Ising model on the cubic lattice of linked octahedra, with J₁, J₂, W and h

The infinite cubic lattice of linked octahedra consists of the integer points (x, y, z) with exactly two coordinates divisible by 3, with metric R² = x² + y² + z². Each site has a spin σ = ±1, and H = Σ J σᵢσⱼ + Σ W σᵢσⱼσₖ − Σ h σᵢ, counting each pair once, with couplings labelled by symmetry class. W acts on every image of the equilateral triangle (1,0,0), (0,1,0), (0,0,1) (4/3 per site).

class | R² | example | pairs per site
1 | 1 | (1,0,0) to (2,0,0) | 1/2
2 | 2 | (1,0,0) to (0,1,0) | 2

Bound the ground-state energy per site, E₀, for (J₁, J₂, W, h) = (3, 2, 1, 2), (6, 1, 1, 2) and (3, −1, −1, 1).

With spatial averages M = ⟨σ⟩, C = ⟨σᵢσⱼ⟩ and T = ⟨σᵢσⱼσₖ⟩, the energy per site is E = (1/2)J₁C₁ + 2J₂C₂ + (4/3)WT − hM. An inequality that holds in every state of a small cluster can be averaged over all the cluster's symmetry images. That makes it a linear constraint on these moments in any configuration, periodic or not. Below, a, b, c, … are the values on a cluster's sites, in order, and brackets give the classes of their pairs. Each step adds a constraint that the last optimum violates, and minimizes E again. The steps were picked from a wider search, with the final certificate known.

For (3, 2, 1, 2), E = −2M + (3/2)C₁ + 4C₂ + (4/3)T. Term by term, E ≥ −53/6 at the moments (M, C₁, C₂, T) = (1, −1, −1, −1).
On the pair a (1,0,0), b (0,1,0) [in class 2], L₁ = ⟨(1−a)(1−b)⟩ = 1 − 2M + C₂ ≥ 0. It was −2 at the last optimum; now linear programming gives E ≥ −41/6 at (0, −1, −1, −1).
On the equilateral triangle a (1,0,0), b (0,1,0), c (0,0,1) [all pairs in class 2], ⟨(a+b+c)²⟩ = 3 + 6C₂ ≥ 1, as the sum is odd, so L₂ = 1 + 3C₂ ≥ 0. It was −2; now E ≥ −29/6 at (1/3, −1, −1/3, −1).
On (1,0,0), (2,0,0) [in class 1], L₃ = ⟨(1−a)(1−b)⟩ = 1 − 2M + C₁ ≥ 0. It was −2/3; now E ≥ −25/6 at (0, −1, −1/3, −1).
On (1,0,0), (0,1,0), (0,0,1) [all pairs in class 2; abc in T], L₄ = ⟨(1+a)(1+b)(1+c)⟩ = 1 + 3M + 3C₂ + T ≥ 0. It was −1; now E ≥ −23/6 at (1/3, −1/3, −1/3, −1).
The certificate is E + 23/6 = L₂ + (3/2)L₃ + (1/3)L₄ + (1 + T), in which no term is negative. From above, a search of periodic cells suggests σ = −1 only at (0,0,−1), (0,2,0), (0,0,1), (0,1,3), with periods (3,3,0), (3,0,3), (0,3,3) (12-site cell). Per cell 4 of 6 and 16 of 24 pairs are antiparallel, which matches the optimum, so E₀ = −23/6.
Relative to the ordering energy (a uniformly random configuration’s energy minus this one’s), 23/6, the gap went 130%, 78%, 26%, 8.7%, 0, and dropping one constraint reopens it to 26% (L₃) or 8.7% (L₄). Dropping just L₂ costs nothing. For general couplings the multipliers are (2J₂ + h − J₁)/3 on L₂, J₁/2 on L₃, (J₁ − h)/3 on L₄ and (4W + h − J₁)/3 on (1 + T). Varying h alone, the proof holds for −1 ≤ h ≤ 3.

For (6, 1, 1, 2), E = −2M + 3C₁ + 2C₂ + (4/3)T. With L₁ to L₄, E ≥ −13/3 at (0, −1, 0, −1).
The certificate is E + 13/3 = 2L₃ + (2/3)L₄ + (1 + C₁) + (2/3)(1 + T). Take σ = −1 only at (0,0,−1), (0,−1,0), (−1,0,0), (1,0,0), (0,1,0), (3,2,0), (1,3,0), (0,0,1), (3,0,1), (0,3,2), (2,0,3), (0,1,3), with periods (3,3,3), (3,−3,3), (−3,3,3) (24-site cell). Per cell 12 of 12 and 24 of 48 pairs are antiparallel, which matches the optimum, so E₀ = −13/3.
Relative to the ordering energy, 13/3, dropping one constraint reopens the gap to 31% (L₃) or 15% (L₄). For general couplings the multipliers are (2J₂ + h)/2 on L₃, 2J₂/3 on L₄, (J₁ − 2J₂ − h)/2 on (1 + C₁) and (4W − 2J₂)/3 on (1 + T). Varying h alone, the proof holds for −2 ≤ h ≤ 4. Above 4 the structure is beaten by σ = −1 only at (0,0,−1), (0,2,0), (0,0,1), (0,1,3), with periods (3,3,0), (3,0,3), (0,3,3) (12-site cell), with moments (1/3, −1/3, −1/3, −1).

For (3, −1, −1, 1), E = −M + (3/2)C₁ − 2C₂ − (4/3)T. With L₁ to L₄, E ≥ −29/6 at (0, −1, 1, 1).
On (1,0,0), (0,1,0), (0,0,1), add these lines, whose means follow the arrows:
  a + b + c → 3M
  −(ab + ac + bc) → −3C₂
  −3abc → −3T
Over 2³ states the least sum is −3, so L₅ = 1 + M − C₂ − T ≥ 0. It was −1; now E ≥ −7/2 at (0, −1, 1, 0).
The certificate is E + 7/2 = (7/6)L₃ + (4/3)L₅ + (1/3)(1 + C₁) + (2/3)(1 − C₂). Take σ = −1 only where x + y + z ≡ 0 mod 2 (12-site cell). Per cell 6 of 6 and 0 of 24 pairs are antiparallel, which matches the optimum, so E₀ = −7/2.
Relative to the ordering energy, 7/2, the gap went 38%, 0, and dropping one constraint reopens it to 67% (L₃) or 38% (L₅). The simpler choice of σ = +1 everywhere has moments (1, 1, 1, 1), so the certificate's nonzero term is 1 + C₁ = 2, and it lies (1/3)·2 = 2/3 above the lower bound.

The searches whose results were kept took 0.4 s.